The first gap of a non-separable three-dimensional optical lattice, without searching the zone

An atom in the infinite continuum has H = −(∂x² + 1.5∂y² + ∂z²) + V, of period 2π in each coordinate, with

V = −0.6 C₁ − 0.6 C₂ − 0.6 C₃ − 0.2 C₄ − 0.3 C₅ + 0.05 C₆
C₁ = cos x
C₂ = cos y
C₃ = cos z
C₄ = cos x cos y
C₅ = cos 2z
C₆ = cos x cos 2z

All quantities are dimensionless, and Eₙ(k) is the nth Bloch level. Bound Δ = min E₂(k) − max E₁(k).

Bounds are rounded outwards (lower ones down, upper ones up). Percentages and bounds on Δ come from the printed numbers.

First compare with separable potentials. For factors in [−1, 1], a product falls short of 1 by at most the sum of their shortfalls, and is at most the mean of their squares. Both bounds are exact at the origin:

−1 + cos x + cos y ≤ C₄ ≤ 1/2 + (1/4) cos 2x + (1/4) cos 2y
−1 + cos x + cos 2z ≤ C₆ ≤ 1/2 + (1/4) cos 2x + (1/4) cos 4z
V ≥ V₋ = −0.15 − 0.55 cos x − 0.05 cos 2x − 0.6 cos y − 0.05 cos 2y − 0.6 cos z − 0.25 cos 2z
V ≤ V₊ = 0.225 − 0.8 cos x + 0.0125 cos 2x − 0.8 cos y − 0.6 cos z − 0.3 cos 2z + 0.0125 cos 4z

Their bands are sums of one-dimensional bands, whose edges are periodic or antiperiodic levels. Leaving out the constants:

axis | V₋: band 1 starts above | V₋: band 2 starts above | V₊: band 1 ends below
x | −0.140 | 0.488 | −0.213
y | −0.116 | 0.646 | −0.071
z | −0.191 | 0.527 | −0.141

So E₁ ≤ 0.225 − 0.213 − 0.071 − 0.141 = −0.2 and, exciting along x, E₂ ≥ −0.15 + 0.488 − 0.116 − 0.191 = 0.031. That proves Δ ≥ 0.231.

Next put walls at x, y, z = ±π. Every Bloch state is allowed by free (Neumann) walls, and every state within hard (Dirichlet) walls obeys any Bloch condition. So at all k, E₂ is at least the second free level N₂, and E₁ at most the first hard level D₁. The box's states separate by parity. Term by term V ≥ −(0.6×1 + 0.6×1 + 0.6×1 + 0.2×1 + 0.3×1 + 0.05×1) = −2.35, and subdividing the cell proves V ≥ v = −2.26.

The factor cosⁿ(x/2) vanishes on the walls, and has ⟨−∂x²⟩ = n²/(8n − 4) and ⟨cos hx⟩ = n!²/[(n − h)!(n + h)!]. The product with n = 2, 1 and 2 has kinetic energy 1/3 + 3/8 + 1/3, and ⟨C₁⟩ = 2/3, ⟨C₂⟩ = 1/2, ⟨C₃⟩ = 2/3, ⟨C₄⟩ = 1/3, ⟨C₅⟩ = 1/6 and ⟨C₆⟩ = 1/9. So D₁ ≤ −0.169.

N₂ is the least of the second all-even free level and the other parities' lowest ones.

In large bases of sines and cosines, Ritz's method and a Schur complement, with V ≥ −2.26 on the omitted functions, give:

walls | first function | its energy | lowest level | second level
free | 1 | 0 | [−0.505, −0.504] | [0.710, 0.711]
free | sin(z/2) | 0.55 | [0.220, 0.221] | –
free | sin(y/2) | 0.675 | [0.320, 0.321] | –
free | sin(x/2) | 0.55 | [0.20251, 0.20252] | –
free | sin(y/2) sin(z/2) | 1.225 | [1.046, 1.047] | –
free | sin(x/2) sin(z/2) | 1.1 | [0.936, 0.937] | –
free | sin(x/2) sin(y/2) | 1.175 | [0.910, 0.911] | –
free | sin(x/2) sin(y/2) sin(z/2) | 1.725 | [1.645, 1.646] | –
hard | cos(x/2) cos(y/2) cos(z/2) | −0.075 | [−0.25042, −0.25041] | –

So N₂ ≥ 0.20251, from the sin(x/2) level, D₁ ≤ −0.25041, and Δ ≥ 0.45292. Conversely, E₂ ≤ 0.20252 at k = (1/2, 0, 0) and E₁ ≥ −0.25042 at (1/2, 1/2, 1/2), so Δ ≤ 0.45294. Reflected in the walls, a box's states are Bloch states, and here the walls lose nothing within the precision. Smaller bases, with at least one function for each level, fall short of that upper bound on Δ as follows.

kinetic energy up to | free functions | N₂ ≥ | D₁ ≤ | Δ ≥ | relative shortfall | time
1 | 10 | −1.15 | −0.07 | −1.08 | 338% | 48 ms
2.5 | 28 | −0.04 | −0.07 | 0.03 | 93% | 0.1 s
5 | 65 | 0.199 | −0.239 | 0.438 | 3.3% | 41 ms
10 | 158 | 0.20248 | −0.25029 | 0.45277 | 0.038% | 43 ms
20 | 400 | 0.20251 | −0.25041 | 0.45292 | 0.0044% | 63 ms

Moving one pair of walls to 0 and 2π gives N₂ ≥ −0.444 and D₁ ≤ 0.436 for x; N₂ ≥ −0.365 and D₁ ≤ 0.464 for y; N₂ ≥ −0.446 and D₁ ≤ 0.414 for z. Each of these fails to separate the bands.